A lower bound from overlapping impurity models for a 10-site piece of the triangular lattice in the Hubbard model

The sites, with one orbital each, lie on a triangular grid:

 1   2
   3   4       5
     6   7   8   9
      10

The 15 nearest-neighbour bonds are 1–2–3–4, 6–7–8–9, 1–3, 2–4, 3–6, 4–6, 4–7, 5–8, 5–9, 6–10 and 7–10. The Hamiltonian is H = −t Σ hᵢⱼ + U Σ nᵢ↑nᵢ↓, where hᵢⱼ = Σσ (c†ᵢσ cⱼσ + h.c.) hops along a bond. Here t = 1 and U = 2, so energies are in units of t.

We bound E₀, the lowest energy of this finite lattice model with 11 electrons, by writing H as small impurity models plus free electrons.

Bounds are rounded outwards (lower ones down, upper ones up). Gaps and their percentages come from the printed numbers.

The one-electron levels are −3.407, −2.198, −1.622, 0, 0.260, 0.760, 1, 1.372, 1.760 and 2.075, so 11 free electrons leave an open shell, with one in the orbital at 0.760. The best determinant found gives −7.195 and a Lanczos vector of spin 1/2 over 52,920 determinants gives E₀ ≤ −7.768. The difference, 0.573, serves as the correlation energy.

Let P be the spin-summed density matrix of free electrons at a temperature τ. For τ = 1, the best of seven tried for single sites, the chemical potential is 0.50 and the occupations, each rounded from its full value, are 1.96, 1.87, 1.79, 1.25, 1.12, 0.87, 0.76, 0.59, 0.44 and 0.34. In P, site i is tied to just one other orbital, its bath fᵢ ∝ Σ Pᵢⱼcⱼ over j ≠ i. Since 2n↑n↓ = (n − 1)² + (n − 1), we take from H, for each site, the two-orbital piece (nᵢ − 1)² − vΣσ(c†ᵢσfᵢσ + h.c.) + a(nᵢ − 1) + b(Σσ f†ᵢσfᵢσ − 1), with fᵢ normalized. What remains has no interaction, and the lowest energies of all the parts add up to a lower bound, although the fᵢ overlap. A piece's lowest energy is taken over all electron numbers. Below, fᵢ is row i of 100P, rounded and without its smallest entries, for the first of the equivalent sites; v, a and b are tuned; and the slack is the piece's mean in the symmetry-averaged trial state less its bound.

sites | fᵢ ∝ | v | a | b | energy ≥ | slack
1 | 35c₂ + 33c₃ − 9c₄ − 6c₆ − 3c₇ | 0.45 | −0.77 | −0.31 | −0.5661 | 0.061
2 | 35c₁ + 31c₄ + 30c₃ − 9c₆ − 4c₇ − 3c₁₀ | 0.56 | −0.61 | −0.45 | −0.7310 | 0.090
3 | 33c₁ + 31c₆ + 30c₂ + 28c₄ − 9c₇ − 6c₁₀ − 2c₈ | 0.63 | −0.52 | −0.56 | −0.8569 | 0.088
4 | 31c₂ + 30c₇ + 28c₃ + 28c₆ − 9c₁ − 9c₁₀ − 2c₈ | 0.6 | −0.72 | −0.48 | −0.8103 | 0.065
5, 9 | 37c₉ + 35c₈ − 4c₇ | 0.55 | −0.59 | −0.44 | −0.7122 | 0.100
6 | 34c₁₀ + 31c₃ + 29c₇ + 28c₄ − 9c₂ − 6c₁ − 5c₈ | 0.68 | −0.63 | −0.6 | −0.9503 | 0.057
7 | 36c₈ + 33c₁₀ + 30c₄ + 29c₆ − 9c₃ − 4c₂ − 4c₅ − 4c₉ − 3c₁ | 0.7 | −0.7 | −0.61 | −0.9899 | 0.062
8 | 36c₇ + 35c₅ + 35c₉ − 5c₆ − 4c₁₀ − 2c₃ − 2c₄ | 0.64 | −0.63 | −0.54 | −0.8756 | 0.088
10 | 34c₆ + 33c₇ − 9c₄ − 6c₃ − 4c₈ − 3c₂ | 0.42 | −0.75 | −0.28 | −0.5153 | 0.098

The 10 pieces add up to at least −7.7198. H's one-body matrix less theirs has eigenvalues e = 0.148, 0.921, 0.966, 1.022, 1.024, 1.025 (twice), 1.405, 1.660 and 2.023, and the remainder is Σ e(n − 1) over those orbitals, plus (U/2)(11 − 10) = 1. With 11 electrons Σ e(n − 1) is at least −2.033, so E₀ ≥ 1 − 2.033 − 7.7198 = −8.7528. The 10 pieces' slacks add up to 0.809, which is 82% of the 0.9848 between this and the upper bound.

With P unrounded, τ sets how far the baths reach. A piece can also be a bond with its baths (orthogonalized to it and each other), any one-body terms and tuned shares of U. Each bound is found and verified in about 0.3 s for sites and 1.5 s for bonds, and gaps are shares of the correlation energy.

τ | neighbours' share of Σ Pᵢⱼ², i ≠ j | E₀ ≥ from 10 sites | gap | E₀ ≥ from 15 bonds | gap
0.1 | 77% | −9.058 | 225% | −8.312 | 95%
0.2 | 79% | −8.976 | 211% | −8.289 | 91%
0.3 | 83% | −8.912 | 200% | −8.274 | 88%
0.5 | 90% | −8.874 | 193% | −8.265 | 87%
0.7 | 94% | −8.768 | 175% | −8.269 | 87%
1 | 97% | −8.724 | 167% | −8.278 | 89%
2 | 99% | −8.736 | 169% | −8.348 | 101%

Without baths, the bounds and gaps are −11.098 (581%) for sites, −10.406 (460%) for bonds, −9.133 (238%) for triples and −8.653 (154%) for connected sets of four. At best, −8.265 ≤ E₀ ≤ −7.768. At other U, the best of those temperatures give:

U | best determinant | E₀ ≤ | τ | E₀ ≥ from sites | gap | τ | E₀ ≥ from bonds | gap
0.5 | −11.6534 | −11.6920 | 0.2 | −11.9383 | 638% | 0.1 | −11.7711 | 205%
1 | −10.140 | −10.296 | 0.2 | −10.806 | 327% | 0.2 | −10.500 | 131%
4 | −2.499 | −3.669 | 1 | −5.397 | 148% | 1 | −4.609 | 80%
8 | 3.434 | 2.296 | 2 | −0.251 | 224% | 2 | 0.932 | 120%